The saturation field of the two-orbital Kanamori model on the chain with third-neighbour bonds

Spin-½ electrons move on an infinite one-dimensional lattice. Each site i also has a second orbital, labelled i′. The bonds are of two types:
  α (first neighbours): j–(j+1), with t = 1, t′ = 0.5
  β (third neighbours): j–(j+3), with t = 0.25, t′ = 0.12
Each site has four bonds.

  H = Σ_bonds [−t T_ij − t′ T_i′j′] + Σ_sites [(U/2) q_i² + (U₂/2) q_i′² + U′ q_i q_i′ − J_H(2 S_i·S_i′ + (1/2) q_i q_i′ − P_ii′)],

with T_ij = Σ_σ (c†_iσ c_jσ + h.c.), q_i = n_i − 1, S_i the spin at i and P_ij = c†_i↑ c†_i↓ c_j↓ c_j↑ + h.c. Here U = 6, U₂ = 6, U′ = 4.8 and J_H = 0.6. There are n = 2 electrons per site. A field adds −ω times the total Sᶻ. What is the least ω = ω_c at which the state with all spins up is a ground state?

Bounds are rounded outwards (lower ones down, upper ones up), and Lanczos's values of Δ up. Percentages come from the printed bounds.

A lower bound on ω_c. The polarized state cannot hop, and is an eigenstate of H with energy −0.3 per site. If one flipped spin changes H by Δ, a dilute gas of them wins for ω < −Δ. Apply 2 S⁻_i + S⁻_i′, summed over the cells R with phase exp(ikR) at k = π. Lanczos's recursion from this state has the diagonal elements 0.12, 18739/2775, ≈6.6183, ≈5.9913, ≈5.5055 and squared couplings 7.35264, ≈8.9300, ≈5.6774, ≈9.6546. Numbers marked ≈ are rounded from exact fractions, which the later steps use. Two vectors give Δ ≤ −0.8474, and further ones −0.9977, −1.0177 and −1.0239.
A larger basis has every configuration, up to translation, that H reaches in a few steps from a flip within one site. With 140 of them, the lowest Δ is about 0.000 at k = 0, −0.075 at π/6, −0.247 at π/3, −0.428 at π/2, −0.635 at 2π/3, −0.893 at 5π/6 and −1.027 at π. At k = π the proved bounds are:
steps | configurations | ω_c is at least
1 | 20 | 0.8497
2 | 44 | 1.0195
3 | 68 | 1.0271
4 | 92 | 1.0273
Going on to 284 configurations adds nothing at this precision.
The flip can also fall apart. A hole at k = π changes H by at most 0.8000, and a distant down electron at k = 0 by at most 0.8000, which together prove nothing.

An upper bound. Spread the terms of one cell of H − ωSᶻ over equivalent places in a cluster operator h, or in several (I, II, …). The whole is then a positive sum of symmetric copies of these, so if all spins up is lowest in each, it is an exact ground state. The table has the least ω for which this was proved, with each type of term's total shared equally and with the shares optimized. In equal sharing, each of several clusters counts once for every symmetric copy that it has per cell.
row | sites | bonds | equal weights | optimized | excess over 1.0273 | seconds
(a) | 0 1; 0 3 | 1α; 1β | 5.002 | 2.352 | 129% | 0.2
(b) | 0 1 3 | 1α 1β | 3.280 | 1.841 | 79% | 1
(c) | 0 1 2 3 | 3α 1β | 1.551 | 1.513 | 47% | 17
(d) | 0 1 2 4 | 2α 1β | 2.669 | 1.420 | 38% | 21

Row (a), with sites numbered from 1 as listed, has bonds α 12 in I and β 12 in II. At ω = 2.36, take
  h on I = −T_12 − 0.5 T_1′2′ + 0.6(P_11′ + P_22′)/2 − 0.979(S_1·S_1′ + S_2·S_2′)/2 + 2.399(q_1² + q_2²)/2 + 2.408(q_1′² + q_2′²)/2 + 3.117(q_1 q_1′ + q_2 q_2′)/2 − 1.879(Sᶻ_1 + Sᶻ_2)/2 − 1.916(Sᶻ_1′ + Sᶻ_2′)/2.
  h on II = −0.25 T_12 − 0.12 T_1′2′ − 0.221(S_1·S_1′ + S_2·S_2′)/2 + 0.601(q_1² + q_2²)/2 + 0.592(q_1′² + q_2′²)/2 + 1.383(q_1 q_1′ + q_2 q_2′)/2 − 0.481(Sᶻ_1 + Sᶻ_2)/2 − 0.444(Sᶻ_1′ + Sᶻ_2′)/2.
All spins up has −2.14225 and −0.51775. With Sᶻ lower by ½, 1, 3/2, … the lowest levels exceed that by about 0.79, 0.002, 1.08, 0.53, 2.04, 1.92, 3.65, 3.80 on I; 0.20, 0.002, 0.18, 0.03, 0.40, 0.45, 0.88, 0.93 on II. So ω_c ≤ 2.36. The table's 2.352 has a separate certificate, not shown, with less rounded coefficients.

Row (b) has bonds α 12, β 13. At ω = 1.85, take
  h = −T_12 − 0.5 T_1′2′ − 0.25 T_13 − 0.12 T_1′3′ + 0.401 P_11′ + 0.199 P_22′ − 0.959 S_1·S_1′ − 0.247 S_2·S_2′ + 0.006 S_3·S_3′ + 2.147 q_1² + 0.892 q_2² − 0.039 q_3² + 2.457 q_1′² + 0.544 q_2′² − 0.001 q_3′² + 3.001 q_1 q_1′ + 1.499 q_2 q_2′ − 0.8 Sᶻ_1 − 0.906 Sᶻ_2 − 0.144 Sᶻ_3 − 1.318 Sᶻ_1′ − 0.515 Sᶻ_2′ − 0.017 Sᶻ_3′.
All spins up has −2.15. The levels exceed that by about 0.001, 0.003, 0.005, 0.008, 0.08, 0.19, 0.40, 0.51, 1.86, 1.98, 3.50, 3.70. So ω_c ≤ 1.85. The table's 1.841 has a separate certificate.

Row (c) has bonds α 12 23 34, β 14. At ω = 1.52, take
  h = −0.625(T_12 + T_34)/2 − 0.375 T_23 − 0.31(T_1′2′ + T_3′4′)/2 − 0.19 T_2′3′ − 0.25 T_14 − 0.12 T_1′4′ + 0.3(P_11′ + P_44′)/2 + 0.3(P_22′ + P_33′)/2 − 0.465(S_1·S_1′ + S_4·S_4′)/2 − 0.735(S_2·S_2′ + S_3·S_3′)/2 + 1.231(q_1² + q_4²)/2 + 1.769(q_2² + q_3²)/2 + 1.177(q_1′² + q_4′²)/2 + 1.823(q_2′² + q_3′²)/2 + 2.25(q_1 q_1′ + q_4 q_4′)/2 + 2.25(q_2 q_2′ + q_3 q_3′)/2 − 0.709(Sᶻ_1 + Sᶻ_4)/2 − 0.811(Sᶻ_2 + Sᶻ_3)/2 − 0.613(Sᶻ_1′ + Sᶻ_4′)/2 − 0.907(Sᶻ_2′ + Sᶻ_3′)/2.
All spins up has −1.82. The levels exceed that by about 0.37, 0.002, 0.45, 0.19, 0.75, 0.48, 1.09, 0.81, 1.48, 1.22, 1.92, 1.68, 2.41, 2.27, 3.04, 3.04. So ω_c ≤ 1.52. The table's 1.513 has a separate certificate.

Row (d) has bonds α 12 23, β 24. At ω = 1.42, take
  h = −(T_12 + T_23)/2 − 0.5(T_1′2′ + T_2′3′)/2 − 0.25 T_24 − 0.12 T_2′4′ − 0.001(P_11′ + P_33′)/2 + 0.602 P_22′ − 0.001 P_44′ + 0.002(S_1·S_1′ + S_3·S_3′)/2 − 1.206 S_2·S_2′ + 0.004 S_4·S_4′ + 0.828(q_1² + q_3²)/2 + 2.184 q_2² − 0.012 q_4² + 0.559(q_1′² + q_3′²)/2 + 2.443 q_2′² − 0.002 q_4′² + 1.516(q_1 q_1′ + q_3 q_3′)/2 + 2.967 q_2 q_2′ + 0.017 q_4 q_4′ − 0.748(Sᶻ_1 + Sᶻ_3)/2 − 0.515 Sᶻ_2 − 0.157 Sᶻ_4 − 0.146(Sᶻ_1′ + Sᶻ_3′)/2 − 1.256 Sᶻ_2′ − 0.018 Sᶻ_4′.
All spins up has −1.72. The levels exceed that by about 0.001, 0.0002, 0.0004, 0.0006, 0.02, 0.03, 0.07, 0.08, 0.16, 0.25, 0.46, 0.54, 1.55, 1.66, 2.69, 2.84. So ω_c ≤ 1.42.

Row (d) is best, and equal weights reach only 1.551. Result: 1.0273 ≤ ω_c ≤ 1.42. So no larger complex can lie more than 0.3927 per flip below the best of the trial states. The upper bound comes from row (d), as worked above.